Two-electron density-matrix bounds for acetyl fluoride (C₂H₃FO), (10e, 10o)

The model geometry is Cs, with these bond lengths in Å: C1–C2 1.48; C2–F 1.37; C2–O 1.18; C1–H1, C1–H2 1.09; C1–H3 1.09. Angles: F–C2–C1 110°, O–C2–C1 131°, H3–C1–C2 110°, H1–C1–C2 109°. Dihedrals: H1–C1–C2–F 59°, H3–C1–C2–F 180°, O–C2–C1–H3 0°. H is the Coulomb Hamiltonian of 10 electrons in the 10 natural orbitals of a ¹A′ CASSCF/def2-SVP solution, with 11 inner orbitals (10 a′, 1 a″) kept full. This finite model is defined by its integrals in double precision, and its lower bounds say nothing about the continuum.

Orbitals (Cs labels; main atomic weights):
1 (a′): σ(C1–C2, C2–O); C1 2s 22%, C2 2s 20%, C1 2p 19%
2 (a′): σ(C–O, C–H); O 2p 33%, H1/H2 1s 19%, C1 2p 18%
3 (a″): σ(C1–H1, C1–H2); C1 2p 56%, H1/H2 1s 40%
4 (a′): σ(C1–C2, C2–O); C1 2p 35%, C2 2p 28%, O 2p 21%
5 (a″): π(C2–O); O 2p 66%, C2 2p 31%
6 (a″): π*(C2–O); C2 2p 58%, O 2p 32%
7 (a′): σ*(C1–C2, C2–O); C2 2s 42%, O 2p 14%, C1 2p 10%
8 (a″): σ*(C1–H1, C1–H2); H1/H2 1s 52%, C1 2p 38%
9 (a′): σ*(C1–H1, C1–H2); H1/H2 1s 48%, C1 2p 25%
10 (a′): σ*(C1–C2, C2–O); C2 2p 43%, C1 2p 21%, non-valence 10%

The determinant Φ with occupations |2222200000⟩ lies at −251.5978 hartree. E is H's lowest singlet eigenvalue, in millihartree (mEh) from there, and −E will be called the correlation energy. How closely does each positivity condition bound E, and what does it forbid?

Energy bounds are rounded outwards (lower ones down, upper ones up). The gaps and percentages that follow come from the printed numbers, and are rounded down where marked ≥.

⟨H⟩ is linear in the one- and two-electron density matrices (the moments), so its minimum under conditions that every state obeys is a lower bound, here certified in interval arithmetic. The minimizing moments are called the optimum. With annihilators a, occupations n = a†a and their total N, ⟨B†B⟩ ≥ 0 for any linear combination B of monomials aa (D), a†a† (Q) or a†a (G). For aaa (T1) or a†aa (T2), the three-electron terms cancel in ⟨B†B + BB†⟩ ≥ 0. The moments are spin-invariant, and obey the sum rules ⟨X(N − 10)⟩ = ⟨XS_z⟩ = 0 for X = 1 or a†a. So the 10 electrons form 15 singlet and 30 triplet pairs, as do the 10 holes. The 1,358 distinct moments fill blocks of these sizes.
operators | A′ | A″
D, Q, spin 0 | 31 | 24
D, Q, spin 1 | 21 | 24
G, spin 0 | 52 | 48
G, spin 1 | 52 | 48
T1, spin 1/2 | 166 | 164
T1, spin 3/2 | 56 | 64
T2, spin 1/2 | 504 | 496
T2, spin 3/2 | 222 | 228

H couples Φ by V = 181 mEh to a function with occupations |2222020000⟩ that lies Δ = 1013 above it, so those two alone reach about Δ/2 − √(V² + Δ²/4) = −31. Full CI (9,772 ¹A′ functions) gives a state Ψ with the leading weights |2222200000⟩ 0.936, |2222020000⟩ 0.021, |2122111000⟩ 0.0038, |2202200200⟩ 0.0038, |2112200110⟩ 0.0028, |2211200110⟩ 0.0022 and occupations 1.985, 1.982, 1.979, 1.979, 1.944, 0.057, 0.021, 0.019, 0.019, 0.015. Ψ proves E ≤ −127.724 and is numerically exact, so a lower bound's gap to that is its own slack. Among cheaper upper bounds, CISD (183 functions) gives −121.3, CISDT (1,035 functions) gives −121.9 and CISDTQ (3,333 functions) gives −127.584.

In the ladder, Pauli caps each spin orbital at one electron. An eigenvalue is the least value of a condition's mean square over B with coefficients of norm 1, and the last column has those below −10⁻⁵ of the next two conditions, at each optimum.
conditions | E ≥ | gap | gap over −E | seconds | eigenvalues
D | −9882 | 9754.276 | 7637% | 0.7 | Q −4.0, G −20
D+Pauli | −6638 | 6510.276 | 5097% | 0.8 | Q −1.0, G −6.8
DQ | −2354 | 2226.276 | 1743% | 0.8 | G −4.0, T1 −0.50
DG | −145.00 | 17.276 | 14% | 1.2 | Q −0.026, T1 −0.023
DQG | −141.15 | 13.426 | 11% | 1.1 | T1 −0.0064, T2 −0.012
DQG+T1 | −131.60 | 3.876 | 3.0% | 2.9 | T2 −0.0037
DQG+T2 | −128.081 | 0.357 | 0.28% | 30 | T1 −0.00001
DQG+T1+T2 | −128.080 | 0.356 | 0.28% | 32 | –

D alone lets orbital 2 [σ(C–O, C–H)] hold 4.37 electrons, and Pauli closes 33% of the D gap.

The D+Pauli optimum violates Q, for example on orbital 3 [σ(C1–H1, C1–H2)]. For B = a†₃↑a†₃↓, B†B = (1−n₃↑)(1−n₃↓) = 1 − n₃↑ − n₃↓ + n₃↑n₃↓ has the mean 0.005 in Ψ, but −0.766 in that optimum. In all, Q closes 66% of the D+Pauli gap. Imposing this inequality alone gives E ≥ −6579, or 1.4% of the gain from Q.

The DQ optimum violates G, for example on orbitals 3 [σ(C1–H1, C1–H2)], 4 [σ(C1–C2, C2–O)], 5 [π(C2–O)] and 7 [σ*(C1–C2, C2–O)]. Take B₁ = a†₅↓a₄↓ and B₂ = a†₃↑a₇↑.
rounded mean of | Ψ | DQ
B₁†B₁ = n₄↓(1−n₅↓) = n₄↓ − n₄↓n₅↓ | 0.027 | −0.001
B₂†B₂ = (1−n₃↑)n₇↑ = n₇↑ − n₃↑n₇↑ | 0.001 | −0.124
B₁†B₂ = a†₄↓a₅↓a†₃↑a₇↑ = −a†₃↑a†₄↓a₇↑a₅↓ | 0.000 | 0.754
The last column's −0.124 for B₂ is already impossible, and the cross term makes it worse. For B = B₁ − B₂, ⟨B†B⟩ = −0.001 − 0.124 − 2×0.754 = −1.633, against 0.028 in Ψ. In all, G closes 99.4% of the DQ gap. Imposing this 2×2 block alone gains next to nothing. All of G on these 4 orbitals gains next to nothing.

The DG optimum violates Q, for example on orbitals 4 [σ(C1–C2, C2–O)], 5 [π(C2–O)] and 6 [π*(C2–O)]. Take B₁ = a†₆↑a†₆↓, B₂ = a†₅↑a†₅↓ and B₃ = a†₄↑a†₄↓.
rounded mean of | Ψ | DG
B₁†B₁ = (1−n₆↑)(1−n₆↓) = 1 − n₆↑ − n₆↓ + n₆↑n₆↓ | 0.965 | 0.964
B₂†B₂ = (1−n₅↑)(1−n₅↓) = 1 − n₅↑ − n₅↓ + n₅↑n₅↓ | 0.022 | 0.024
B₃†B₃ = (1−n₄↑)(1−n₄↓) = 1 − n₄↑ − n₄↓ + n₄↑n₄↓ | 0.003 | 0.003
B₁†B₂ = a₆↓a₆↑a†₅↑a†₅↓ = a†₅↑a†₅↓a₆↓a₆↑ | −0.145 | −0.156
B₁†B₃ = a₆↓a₆↑a†₄↑a†₄↓ = a†₄↑a†₄↓a₆↓a₆↑ | −0.007 | −0.024
B₂†B₃ = a₅↓a₅↑a†₄↑a†₄↓ = a†₄↑a†₄↓a₅↓a₅↑ | 0.001 | −0.003
For B = B₁ + 5B₂ + 4B₃, the last column gives ⟨B†B⟩ = 0.964 + 25×0.024 + 16×0.003 − 10×0.156 − 8×0.024 − 40×0.003 = −0.260, against 0.097 in Ψ. In all, Q closes 22% of the DG gap. Imposing this 3×3 block alone gives E ≥ −144.94, or 1.6% of the gain from Q. All of Q on these 3 orbitals gives E ≥ −144.94, or 1.6% of that gain.

The DQG optimum violates T1, for example on orbitals 2 [σ(C–O, C–H)], 4 [σ(C1–C2, C2–O)] and 7, 10 [σ*(C1–C2, C2–O)]. Take B₁ = a₁₀↑a₇↑a₂↑ and B₂ = a₁₀↑a₇↑a₄↑ (braces are anticommutators).
rounded mean of | Ψ | DQG
{B₁†, B₁} = n₂↑n₇↑n₁₀↑ + (1−n₂↑)(1−n₇↑)(1−n₁₀↑) = 1 − n₂↑ − n₇↑ − n₁₀↑ + n₂↑n₇↑ + n₂↑n₁₀↑ + n₇↑n₁₀↑ | 0.0044 | 0.0032
{B₂†, B₂} = n₄↑n₇↑n₁₀↑ + (1−n₄↑)(1−n₇↑)(1−n₁₀↑) | 0.0033 | 0.0012
{B₁†, B₂} = [n₇↑n₁₀↑ − (1−n₇↑)(1−n₁₀↑)]a†₂↑a₄↑ = −(1 − n₇↑ − n₁₀↑)a†₂↑a₄↑ | 0.0032 | 0.0031
In the last column the cross term's size exceeds the Cauchy–Schwarz limit √(0.0032×0.0012) = 0.0020. For B = B₁ − B₂, ⟨B†B + BB†⟩ = 0.0032 + 0.0012 − 2×0.0031 = −0.0018, against 0.0013 in Ψ. In all, T1 closes 71% of the DQG gap. Imposing this 2×2 block alone gives E ≥ −141.09, or 0.6% of the gain from T1. All of T1 on these 4 orbitals gives E ≥ −141.08, or 0.7% of that gain.

The DQG optimum violates T2, for example on orbitals 5 [π(C2–O)], 6 [π*(C2–O)] and 7, 10 [σ*(C1–C2, C2–O)]. Take B₁ = a†₁₀↓a₆↑a₅↑ and B₂ = a†₇↓a₆↑a₅↑.
rounded mean of | Ψ | DQG
{B₁†, B₁} = n₅↑n₆↑(1−n₁₀↓) + (1−n₅↑)(1−n₆↑)n₁₀↓ = n₁₀↓ + n₅↑n₆↑ − n₅↑n₁₀↓ − n₆↑n₁₀↓ | 0.0015 | 0.0016
{B₂†, B₂} = n₅↑n₆↑(1−n₇↓) + (1−n₅↑)(1−n₆↑)n₇↓ | 0.0013 | −0.0002
{B₁†, B₂} = −[n₅↑n₆↑ − (1−n₅↑)(1−n₆↑)]a†₇↓a₁₀↓ = (1 − n₅↑ − n₆↑)a†₇↓a₁₀↓ | −0.0001 | −0.0013
The last column's −0.0002 for B₂ is already impossible, and the cross term makes it worse. For B = B₁ + B₂, ⟨B†B + BB†⟩ = 0.0016 − 0.0002 − 2×0.0013 = −0.0012, against 0.0026 in Ψ. In all, T2 closes 97% of the DQG gap. Imposing this 2×2 block alone gives E ≥ −141.13, or 0.2% of the gain from T2. All of T2 on these 4 orbitals gives E ≥ −141.09, or 0.5% of that gain.

T2 closes 91% of the DQG+T1 gap. Its eigenvalue −0.0037 at that optimum belongs to B = 0.50 n₆↑a₅↑ + 0.34 n₆↓a₅↑ − 0.34 n₅↓a₅↑ − 0.21 a†₅↓a₆↓a₆↑ − 0.17 a†₇↑a₆↑a₂↑ + …

The optima's moments, here and above, are uncertified. In this selection, n with no arrow counts both spins, and S is an orbital's spin.
rounded mean of | Ψ | DQG+T1+T2 | DQG+T1 | DQG | DQ
n₁ | 1.985 | 1.985 | 1.984 | 1.981 | 1.000
n₂ | 1.982 | 1.982 | 1.981 | 1.979 | 1.000
n₃ | 1.979 | 1.979 | 1.978 | 1.977 | 1.000
n₄ | 1.979 | 1.978 | 1.976 | 1.976 | 1.000
n₅ | 1.944 | 1.944 | 1.942 | 1.937 | 1.000
n₆ | 0.057 | 0.058 | 0.060 | 0.064 | 1.000
n₇ | 0.021 | 0.022 | 0.024 | 0.024 | 1.000
n₈ | 0.019 | 0.019 | 0.020 | 0.022 | 1.000
n₉ | 0.019 | 0.019 | 0.020 | 0.021 | 1.000
n₁₀ | 0.015 | 0.015 | 0.016 | 0.018 | 1.000
a†₆↑a†₆↓a₅↓a₅↑ | −0.145 | −0.145 | −0.148 | −0.151 | 0.003
a†₈↑a†₈↓a₃↓a₃↑ | −0.063 | −0.063 | −0.066 | −0.069 | 0.004
a†₁₀↑a†₁₀↓a₄↓a₄↑ | −0.038 | −0.038 | −0.040 | −0.047 | −0.083
S₅·S₆ | −0.006 | −0.006 | −0.006 | −0.005 | −0.006
S₈·S₉ | −0.005 | −0.005 | −0.005 | −0.004 | −0.002

So −128.080 ≤ E ≤ −127.724. CISD provably holds at least 121.3/141.15 ≥ 85.9% of the correlation energy by DQG, and 121.3/128.080 ≥ 94.7% by DQG+T1+T2.